The occupation of 1e in TiH₄ from energy bounds alone

TiH₄ is a regular tetrahedron with twofold axes x, y and z. It has Ti–H = 1.69 Å. Ĥ is the Coulomb Hamiltonian of 8 electrons (18 more are frozen) in 9 orbitals: 4a₁² 3t₂⁶ of Hartree–Fock (RHF) in def2-TZVP, and the lowest 5 of the 6 virtual combinations closest to the MINAO space. Its rounded integrals define a finite-basis problem, not the continuum one. Energies are in mEh, with totals counted from E(RHF) = −850.602 Eh. The Fock levels are 4a₁ −482 (67% on H), 3t₂ −454 (70% on H), 1e 87 (100% on Ti) and 4t₂ 119 (71% on Ti). Percentages are uncertified weights of orbitals on sets of like atoms and, below, of vectors in excitations i → a of the RHF determinant (only the largest are listed).

ψ is the lowest of 1368 ¹A states (in D₂), and A is the occupation of 1e, the number of electrons in that shell. Operators are projected on these states. Enclose ⟨A⟩ in ψ from the concavity of the lowest energy of Ĥ + λA, using a sharp floor under the second level and these trial states, found anew at each λ in fixed orbitals: configuration interaction truncated by excitation rank. Bounds are rounded outwards. Widths are taken from the printed bounds; other table entries, intermediate steps and diagnostics use unrounded values.

As exceptions, the worked example's bounds on ⟨A⟩, its δ, each λ* and ratios quoted in the text come from the printed numbers. The Ritz bound U is rounded up, and Temple's L down.

The RHF value is 0. A's spectrum lies between A₋ = 0 and A₊ = 4. With ψ as a trial state, the lowest ¹A level of Ĥ + λA obeys E₀(λ) ≤ E₀(0) + λ⟨A⟩. So ⟨A⟩ is enclosed by a Ritz bound U ≥ E₀(0) and Temple's L = E − σ²/(β − E) ≤ E₀(±λ), where E and σ are a trial state's mean energy and spread. β is the second level (at λ = 0, 87% 4a₁ → 1e) rounded down, and is proved by an untimed Cholesky factorization after lifting the lowest state. λ is in mEh.

CISDTQ5 (1116 functions) has U = −53.9985. At λ = 50, L = −53.82789 − 2.7443²/(190 + 53.82789) ≈ −53.8588, so ⟨A⟩ ≥ (−53.8588 + 53.9985)/50 ≈ 0.0027. At λ = −50, L = −54.23627 − 2.8147²/(105 + 54.23627) ≈ −54.2861, so ⟨A⟩ ≤ (−53.9985 + 54.2861)/50 ≈ 0.0058.
λ | E | σ | β | L | ⟨A⟩
−200 | −118.9001 | 21.4 | −118 | −625.9596 | ≤ 2.8599
−100 | −54.6285 | 2.96 | 55 | −54.7083 | ≤ 0.0071
−50 | −54.2363 | 2.81 | 105 | −54.2861 | ≤ 0.0058
−20 | −54.0830 | 2.78 | 135 | −54.1240 | ≤ 0.0063
−10 | −54.0393 | 2.77 | 145 | −54.0780 | ≤ 0.0080
0 | −53.9985 | 2.77 | 155 | −54.0352 | –
10 | −53.9603 | 2.76 | 165 | −53.9952 | ≥ 0.0003
20 | −53.9244 | 2.76 | 175 | −53.9576 | ≥ 0.0020
50 | −53.8279 | 2.74 | 190 | −53.8588 | ≥ 0.0027
100 | −53.6961 | 2.73 | 191 | −53.7266 | ≥ 0.0027
200 | −53.5022 | 2.72 | 192 | −53.5323 | ≥ 0.0023

Summed over excited states, the uncertified curvature −E₀″(0) is χ = 2×0.0450²/335 (77% 3t₂² → 1e²) + 2×0.0212²/430 (31% 3t₂² → 1e 4t₂) + 2×0.0288²/772 (23% 3t₂³ → 4t₂³) + 2×0.0313²/777 (20% 3t₂² → 1e²) + … ≈ 2.55×10⁻⁵. If the uncertainty δ = U − L(0) = 0.0367 and χ stayed constant, ±λ would give a width of 2δ/λ + χλ, which is least, 0.0027, at λ* = √(0.0734/(2.55×10⁻⁵)) ≈ 54. Of the actual 0.0031, rounding aside, about 51% comes from the errors of L, 45% from curvature and the rest from the error of U.

For each trial space, trying round λ in a range set by λ*, the excitation gap and A's spread, and with the width in units of 0.00395, the distance from RHF's 0 to the uncertified true 0.00395:
trial | dimension | ms each | δ | λ* | best λ tried | lower | upper | width
RHF | 1 | <0.1 | 290 | 4800 | 5000, −100 | A₋ | A₊ | 1000
CISD | 66 | 0.6 | 34 | 1600 | 5000, −100 | A₋ | 0.68 | 170
CISDT | 276 | 3 | 9.2 | 850 | 5000, −100 | A₋ | 0.19 | 48
CISDTQ | 717 | 35 | 3.1 | 490 | 5000, −100 | A₋ | 0.068 | 17
CISDTQ5 | 1116 | 140 | 0.037 | 54 | ±50 | 0.0027 | 0.0058 | 0.78
CISDTQ56 | 1322 | 240 | 0.0014 | 10 | ±10 | 0.00369 | 0.00423 | 0.14

From CISDTQ5 to CISDTQ56, δ shrinks 26-fold and the width 5.7-fold. The largest changes of occupation from RHF are 4a₁ −0.008, 3t₂ −0.133, 1e +0.004 and 4t₂ +0.136 (uncertified).

Varying Ti–H, with new orbitals, CISDTQ56 gives:
Ti–H | RHF value | β − U | δ | λ | lower | upper
1.50 Å | 0 | 240 | 0.0011 | ±10 | 0.00337 | 0.00381
1.69 Å | 0 | 209 | 0.0014 | ±10 | 0.00369 | 0.00423
1.90 Å | 0 | 171 | 0.0020 | ±10 | 0.00468 | 0.00548
2.00 Å | 0 | 154 | 0.0026 | ±10 | 0.0054 | 0.0065